Three charges: a lower bound from the local energy, built term by term

Particles 1, 2 and 3 move with masses 1, 2 and 0.5 and charges −1, −1 and 1.5, and their centre of mass is at rest. The distances of 1 and 2 from 3 are a and b, and from each other u. Throughout, ∇² stands for Σ∇ᵢ²/mᵢ and ∇f·∇g for Σ∇ᵢf·∇ᵢg/mᵢ, summed over the moving particles. E is the ground-state energy. In units with ħ = 1, in which the Coulomb energy of unit charges at unit distance is 1,
  H = −∇²/2 + V, with V = −3/(2a) − 3/(2b) + 1/u.
A large variational calculation gives E ≈ −0.561168 (computed), and the continuum starts at −0.45. The task is to prove a lower bound without a basis set.

The configurations are |a − b| ≤ u ≤ a + b. The cosines of the triangle's angles at 1, 2 and 3 are c₁ = (a² + u² − b²)/(2au), c₂ = (b² + u² − a²)/(2bu) and c = (a² + b² − u²)/(2ab). The lowest state is unique and has no nodes, so it is a function of a, b and u. With Δ = ∇²,
  |∇a|² = 3, |∇b|² = 5/2, |∇u|² = 3/2, ∇a·∇b = 2c, ∇a·∇u = c₁, ∇b·∇u = c₂/2, Δa = 6/a, Δb = 5/b, Δu = 3/u.

The local energy of φ = exp(−S) is
  W = Hφ/φ = V + ΔS/2 − |∇S|²/2.
For any state ψ of this form, integration by parts gives ⟨ψ|H − W|ψ⟩ = ∫|∇ψ − ψ∇φ/φ|²/2 ≥ 0, so E ≥ inf W (Barta's inequality). Here S must be finite inside the region. It may have cusps, but no kink across a surface, which would add a delta function to W. W is concave in the coefficients of S, so optimizing them is a convex problem with one constraint for each configuration, and only a few constraints are active. Adding a multiple of f to S changes W at the rate Δf/2 − ∇S·∇f. It can raise the best bound by at most its coefficient times the sum of these rates, weighted by the active constraints' Lagrange multipliers. Limits are for ε → 0⁺. Where W diverges, the constraint is that its leading coefficient is not negative, and the rates are those of that coefficient. The rates use the printed coefficients. Multipliers and optimized values are only computed. The multipliers add up to 1, apart from those where W diverges, and negligible ones are left out. “Proved” means that W ≥ the bound, with its denominators cleared, was verified rigorously for all configurations by Bernstein subdivision. Proved bounds are rounded down, and the gaps and their percentages come from the bounds and E as printed.

Start with S = αa + βb + γu, for which
  W = 3(2α − 1)/(2a) + (5β − 3)/(2b) + (3γ + 2)/(2u) − 3α²/2 − 5β²/4 − 3γ²/4 − 2αβc − αγc₁ − βγc₂/2.
With γ = 0, β = 0.6 and α = 0.5, E ≥ −1.43 is proved, which leaves a gap of 0.87 to the computed E.
At the optimum, the active constraints are:
  (1) a = 1/ε + 5, b = 5, u = 1/ε (particle 1 far away, in line on the same side of 3): W → −3α²/2 − 2αβ − αγ − 5β²/4 + βγ/2 − 3γ²/4 + β/2 − 3/10, multiplier 0.5
  (2) a = 5, b = 1/ε + 5, u = 1/ε (particle 2 far away, in line on the same side of 3): W → −3α²/2 − 2αβ + αγ − 5β²/4 − βγ/2 − 3γ²/4 + 3α/5 − 3/10, multiplier 0.5
  (3) a = 5 + ε, b = ε, u = 5 (particle 2 at 3, in line on the same side of 3): εW → 5β/2 − 3/2, multiplier 0.9
  (4) a = ε, b = 5 + ε, u = 5 (particle 1 at 3, in line on the same side of 3): εW → 3α − 3/2, multiplier 0.8
Constraint (1) lies on a = 1/ε + ℓ, b = ℓ, u = 1/ε for some ℓ, where
  W → (5β − 3)/(2ℓ) − 3(α + 2β/3 + γ/3)²/2 − 7(β − γ)²/12.

Each new term comes from a scan of simple ones, with constants sized from the variational wave function. Every candidate in turn is added, with all the coefficients roughly optimized, and one is picked by how much of the gap it closes, with a penalty for a long Δf. The other candidates shown are sampled afterwards, favouring those that gain, but leaving out any that beat it or nearly tie. Pairs of the candidates shown are tried too, though some may be skipped. A pair is kept only if it looks clearly better than those tried that include the term picked and have no tiny coefficient. The search also tries dropping a term that it added earlier, or changing any constant in it. These tries are reported only when they are adopted.

Round 1. About 180 candidates are tried for a term δf, including these:
  f = b²/(a + u), Δf = 15/(a + u) − 6b²/(a(a + u)²) − 3b²/(u(a + u)²) − 2b(4c + c₂)/(a + u)² + b²(9 + 4c₁)/(a + u)³.
  f = (u − a)³/(3 + b)², Δf = −18(u − a)²/(a(3 + b)²) + 9(u − a)²/(u(3 + b)²) + 3(9 − 4c₁)(u − a)/(3 + b)² − 10(u − a)³/(b(3 + b)³) + 6(4c − c₂)(u − a)²/(3 + b)³ + 15(u − a)³/(3 + b)⁴.
  f = ln(30 + a² + b²), Δf = (990 + 13a² + 15b² + 8u²)/(30 + a² + b²)².
  f = ab/(a + b), Δf = (5a⁴ + 4a³b + 4ab³ − 4abu² + 6b⁴)/(ab(a + b)³).
  f = ln(3 + b²), Δf = 15/(3 + b²) − 10b²/(3 + b²)².
Two more from the sample are left out, because their weighted sums of rates are unreliable.
With all the coefficients optimized again:
  f | rates at (1), (2), (3), (4) | weighted sum | best δ | bound
  b²/(a + u) | 0, −3.1, 0, −3 | −4.0 | −0.073 | −1.29
  (u − a)³/(3 + b)² | 1.9, 12, 0, −3.5 | 4.2 | no gain (meaning under about 1% of what is left to gain)
  ln(30 + a² + b²) | 0, 0, 0, 0 | 0 | no gain
  ab/(a + b) | −2, −2.1, 2.5, 3 | 2.6 | 0.12 | −1.17
  ln(3 + b²) | −0.78, 0, 0, 0 | −0.39 | no gain
Keep ab/(a + b), so that S = αa + βb + γu + δab/(a + b).
With δ = 0.12, γ = 0.2, β = 0.48 and α = 0.39, E ≥ −1.2 is proved, which leaves a gap of 0.64.
At the optimum, the active constraints are:
  (1) a = 1/ε² + 1/ε, b = 1/ε, u = 1/ε² (both far away, in line on the same side of 3): W → −3α²/2 − 2αβ − αγ − 2αδ − 5β²/4 + βγ/2 − 5βδ/2 − 3γ²/4 + γδ/2 − 5δ²/4, multiplier 1
  (2) a = 5 + ε, b = ε, u = 5 (particle 2 at 3, in line on the same side of 3): εW → 5β/2 + 5δ/2 − 3/2, multiplier 0.55
  (3) a = 0.38ε, b = ε, u = 1.38ε (both at 3, in line on opposite sides of 3): the coefficient of 1/ε in W, multiplier 0.32

Round 2. About 170 candidates are tried for a term ηf, including these:
  f = au/(a + u), Δf = (3a⁴ + 2a³u − 2ab²u + 2au³ + 6u⁴)/(au(a + u)³).
  f = ln(10 + a² + b²), Δf = (330 + 13a² + 15b² + 8u²)/(10 + a² + b²)².
  f = (b − u)²/(5 + a)², Δf = 10(b − u)/(b(5 + a)²) − 6(b − u)/(u(5 + a)²) + 2(4 − c₂)/(5 + a)² − 12(b − u)²/(a(5 + a)³) + 8(b − u)(c₁ − 2c)/(5 + a)³ + 18(b − u)²/(5 + a)⁴.
  f = 1/(5 + a + b), Δf = −6/(a(5 + a + b)²) − 5/(b(5 + a + b)²) + (11 + 8c)/(5 + a + b)³.
  f = ln(2 + a + b), Δf = 6/(a(2 + a + b)) + 5/(b(2 + a + b)) − (11 + 8c)/(2(2 + a + b)²).
With all the coefficients optimized again:
  f | rates at (1), (2), (3) | weighted sum | best η | bound
  au/(a + u) | −0.74, 0, 4.0 | 0.54 | 0.038 | −1.15
  ln(10 + a² + b²) | 0, 0, 0 | 0 | no gain
  (b − u)²/(5 + a)² | 0, −0.25, 0 | −0.14 | no gain
  1/(5 + a + b) | 0, −0.025, −0.42 | −0.15 | −9.0 | −0.77
  ln(2 + a + b) | 0, 0.36, 5.2 | 1.9 | 0.77 | −0.76
Keep ln(2 + a + b), so that S = αa + βb + γu + δab/(a + b) + η ln(2 + a + b).
With η = 0.8, δ = 0.48, γ = 0.24, β = 0.22 and α = 0.1, E ≥ −0.764 is proved, which leaves a gap of 0.20.
At the optimum, the active constraints are:
  (1) a = 1.36, b = 1.4, u = 2.24 (108° apart as seen from 3): multiplier 0.3797
  (2) a = 5.7, b = 1.1, u = 4.6 (in line on the same side of 3): multiplier 0.37
  (3) a = 1.1, b = 5.9, u = 4.8 (in line on the same side of 3): multiplier 0.24
  (4) a = 1/ε² + 1/ε, b = 1/ε, u = 1/ε² (both far away, in line on the same side of 3): W → −3α²/2 − 2αβ − αγ − 2αδ − 5β²/4 + βγ/2 − 5βδ/2 − 3γ²/4 + γδ/2 − 5δ²/4, multiplier 0.01
  (5) a = 1/ε, b = 1/ε² + 1/ε, u = 1/ε² (both far away, in line on the same side of 3): W → −3α²/2 − 2αβ + αγ − 3αδ − 5β²/4 − βγ/2 − 2βδ − 3γ²/4 + γδ − 3δ²/2, multiplier 0.0003

Round 3. About 170 candidates are tried for a term ζf, including these:
  f = ln(100 + u²), Δf = 9/(100 + u²) − 6u²/(100 + u²)².
  f = (u − a)²/(3 + a + u)², Δf = −12(u − a)/(a(3 + a + u)²) + 6(u − a)/(u(3 + a + u)²) + (9 − 4c₁)/(3 + a + u)² − 12(u − a)²/(a(3 + a + u)³) − 6(u − a)²/(u(3 + a + u)³) + 12(u − a)/(3 + a + u)³ + 3(9 + 4c₁)(u − a)²/(3 + a + u)⁴.
  f = u²/(2 + a + b), Δf = 9/(2 + a + b) − 6u²/(a(2 + a + b)²) − 5u²/(b(2 + a + b)²) − 2u(2c₁ + c₂)/(2 + a + b)² + u²(11 + 8c)/(2 + a + b)³.
  f = (a − b)²/(2 + u), Δf = 12(a − b)/(a(2 + u)) − 10(a − b)/(b(2 + u)) + (11 − 8c)/(2 + u) − 3(a − b)²/(u(2 + u)²) + 2(a − b)(c₂ − 2c₁)/(2 + u)² + 3(a − b)²/(2 + u)³.
  f = ab/(2 + a + b), Δf = 5a/(b(2 + a + b)) + 6b/(a(2 + a + b)) + 4c/(2 + a + b) − 2a(5 + 2c)/(2 + a + b)² − 4b(3 + c)/(2 + a + b)² + ab(11 + 8c)/(2 + a + b)³.
  f = ln(30 + u²), Δf = 9/(30 + u²) − 6u²/(30 + u²)².
With all the coefficients optimized again:
  f | rates at (1), (2), (3), (4), (5) | weighted sum | best ζ | bound
  ln(100 + u²) | 0.0039, 0.015, 0.033, 0, 0 | 0.015 | 4.0 | −0.721
  (u − a)²/(3 + a + u)² | 0.032, −0.0076, 0.050, 0, 0 | 0.021 | 0.29 | −0.756
  u²/(2 + a + b) | −0.33, 0.84, 1.1, 3.6, 4.0 | 0.49 | 0.13 | −0.718
  (a − b)²/(2 + u) | 1.6, −2.8, −3.4, −0.11, 0.11 | −1.2 | −0.11 | −0.662
  ab/(2 + a + b) | 0.063, 0.048, 0.24, −1.8, −1.9 | 0.081 | 0.45 | −0.734
  ln(30 + u²) | 0.0034, 0.021, 0.062, 0, 0 | 0.024 | 2.5 | −0.725
Keep (a − b)²/(2 + u), so that S = αa + βb + γu + δab/(a + b) + η ln(2 + a + b) + ζ(a − b)²/(2 + u).
With ζ = −0.11, η = 0.34, δ = 0.03, γ = 0.1, β = 0.419 and α = 0.302, E ≥ −0.665 is proved, which leaves a gap of 0.10.
At the optimum, the active constraints are:
  (1) a = 3.46, b = 1.35, u = 3.23 (69° apart as seen from 3): multiplier 0.73
  (2) a = 1.08, b = 2.87, u = 2.75 (73° apart as seen from 3): multiplier 0.23
  (3) a = 1/ε² + 1/ε, b = 1/ε, u = 1/ε² (both far away, in line on the same side of 3): multiplier 0.04
  (4) a = ε², b = ε + ε², u = ε (both at 3, in line on the same side of 3): ε²W → 3α + 3δ + 3η/2 − 3/2, multiplier 0.05

Round 4. The term ab/(a + b) now adds little, as the others alone can reach −0.664.
Drop it, so that S = αa + βb + γu + η ln(2 + a + b) + ζ(a − b)²/(2 + u).
With ζ = −0.12, η = 0.4, γ = 0.1, β = 0.42 and α = 0.3, E ≥ −0.669 is proved, which leaves a gap of 0.11.
At the optimum, the active constraints are:
  (1) a = 3.5, b = 1.42, u = 3.24 (68° apart as seen from 3): multiplier 0.81
  (2) a = 1.09, b = 3.14, u = 2.93 (69° apart as seen from 3): multiplier 0.19
  (3) a = ε², b = ε + ε², u = ε (both at 3, in line on the same side of 3): ε²W → 3α + 3η/2 − 3/2, multiplier 0.07

Round 5. About 170 candidates are tried for a term δf, including these:
  f = ln(2 + a + b − u), Δf = 6/(a(2 + a + b − u)) + 5/(b(2 + a + b − u)) − 3/(u(2 + a + b − u)) − (7 + 4c − 2c₁ − c₂)/(2 + a + b − u)².
  f = b²/(a + u).
  f = (b − u)²/(10 + b + u)², Δf = 10(b − u)/(b(10 + b + u)²) − 6(b − u)/(u(10 + b + u)²) + 2(4 − c₂)/(10 + b + u)² − 10(b − u)²/(b(10 + b + u)³) − 6(b − u)²/(u(10 + b + u)³) − 8(b − u)/(10 + b + u)³ + 6(4 + c₂)(b − u)²/(10 + b + u)⁴.
  f = ln(50 + a² + b² + u²), Δf = 2(1050 + 10a² + 13b² + 19u²)/(50 + a² + b² + u²)².
  f = b(u − a)/(3 + a + u).
  f = ln(30 + u²).
  f = b²/(3 + a + u), Δf = 15/(3 + a + u) − 6b²/(a(3 + a + u)²) − 3b²/(u(3 + a + u)²) − 2b(4c + c₂)/(3 + a + u)² + b²(9 + 4c₁)/(3 + a + u)³.
With all the coefficients optimized again:
  f | rates at (1), (2), (3) | weighted sum | best δ | bound
  ln(2 + a + b − u) | −0.35, −0.23, 1.5 | −0.22 | −0.088 | −0.648
  b²/(a + u) | 0.437, −0.787, −3 | −0.0056 | no gain
  (b − u)²/(10 + b + u)² | 0.020, 0.011, 0 | 0.018 | 0.84 | −0.653
  ln(50 + a² + b² + u²) | 0.027, 0.075, 0 | 0.036 | 0.92 | −0.645
  b(u − a)/(3 + a + u) | 0.015, −0.62, 0 | −0.11 | −0.057 | −0.659
  ln(30 + u²) | 0.024, 0.045, 0 | 0.028 | 1.8 | −0.641
  b²/(3 + a + u) | 0.29, −0.41, 0 | 0.16 | 0.030 | −0.660
Keep ln(30 + u²), so that S = αa + βb + γu + η ln(2 + a + b) + ζ(a − b)²/(2 + u) + δ ln(30 + u²).
With δ = 1.7, ζ = −0.13, η = 0.43, γ = −0.16, β = 0.4 and α = 0.285, E ≥ −0.643 is proved, which leaves a gap of 0.082.
At the optimum, the active constraints are:
  (1) a = 4.62, b = 1.56, u = 4.44 (74° apart as seen from 3): multiplier 0.83
  (2) a = 0.63, b = 1.76, u = 1.63 (68° apart as seen from 3): multiplier 0.14
  (3) a = 1/ε, b = 2/ε, u = 1/ε (both far away, in line on the same side of 3): W → −3α²/2 − 2αβ + αγ + αζ − 5β²/4 − βγ/2 − βζ/2 − 3γ²/4 − 3γζ/2 − 3ζ²/4, multiplier 0.03
  (4) a = ε², b = ε + ε², u = ε (both at 3, in line on the same side of 3): ε²W → 3α + 3η/2 − 3/2, multiplier 0.0078

Round 6. About 170 candidates are tried for a term κf, including these:
  f = u²/(5 + u), Δf = 9/(5 + u) − 9u/(5 + u)² + 3u²/(5 + u)³.
  f = (u − a)²/(3 + b)², Δf = −12(u − a)/(a(3 + b)²) + 6(u − a)/(u(3 + b)²) + (9 − 4c₁)/(3 + b)² − 10(u − a)²/(b(3 + b)³) + 4(4c − c₂)(u − a)/(3 + b)³ + 15(u − a)²/(3 + b)⁴.
  f = bu/(a + b + u), Δf = 3b/(u(a + b + u)) + 5u/(b(a + b + u)) + c₂/(a + b + u) − 6bu/(a(a + b + u)²) − b(6 + 2c₁ + c₂)/(a + b + u)² − u(10 + 4c + c₂)/(a + b + u)² + 2bu(7 + 4c + 2c₁ + c₂)/(a + b + u)³.
  f = (u − a)²/(10 + b)², Δf = −12(u − a)/(a(10 + b)²) + 6(u − a)/(u(10 + b)²) + (9 − 4c₁)/(10 + b)² − 10(u − a)²/(b(10 + b)³) + 4(4c − c₂)(u − a)/(10 + b)³ + 15(u − a)²/(10 + b)⁴.
  f = ln(1 + b), Δf = 5/(b(1 + b)) − 5/(2(1 + b)²).
  f = 1/(10 + a + b + u), Δf = −6/(a(10 + a + b + u)²) − 5/(b(10 + a + b + u)²) − 3/(u(10 + a + b + u)²) + 2(7 + 4c + 2c₁ + c₂)/(10 + a + b + u)³.
With all the coefficients optimized again:
  f | rates at (1), (2), (3), (4) | weighted sum | best κ | bound
  u²/(5 + u) | −0.056, 0.43, 0.52, 0 | 0.029 | 0.38 | −0.634
  (u − a)²/(3 + b)² | 0.12, 0.018, 0, 0 | 0.10 | 0.23 | −0.624
  bu/(a + b + u) | −0.064, −0.41, 0.26, −0.75 | −0.11 | −0.099 | −0.635
  (u − a)²/(10 + b)² | 0.018, −0.00011, 0, 0 | 0.015 | 0.85 | −0.631
  ln(1 + b) | −0.18, −0.16, 0, 0 | −0.17 | −0.049 | −0.635
  1/(10 + a + b + u) | 0.00252, −0.0158, 0, −0.03 | −0.00035 | −8.3 | −0.640
Keep (u − a)²/(3 + b)², so that S = αa + βb + γu + η ln(2 + a + b) + ζ(a − b)²/(2 + u) + δ ln(30 + u²) + κ(u − a)²/(3 + b)².
With κ = 0.2, δ = 2, ζ = −0.14, η = 0.5, γ = −0.21, β = 0.371 and α = 0.282, E ≥ −0.627 is proved, which leaves a gap of 0.066.

In all, S = 0.282a + 0.371b − 0.21u + 0.5 ln(2 + a + b) − 0.14(a − b)²/(2 + u) + 2 ln(30 + u²) + 0.2(u − a)²/(3 + b)²
gives E ≥ −0.627. The gap is 7.6% of the first one, and 59% of the binding energy. Optimized, all the terms give −0.624, and leaving out one that was added earlier would give:
  without ln(2 + a + b): −1.42
  without (a − b)²/(2 + u): −1.42
  without ln(30 + u²): −0.650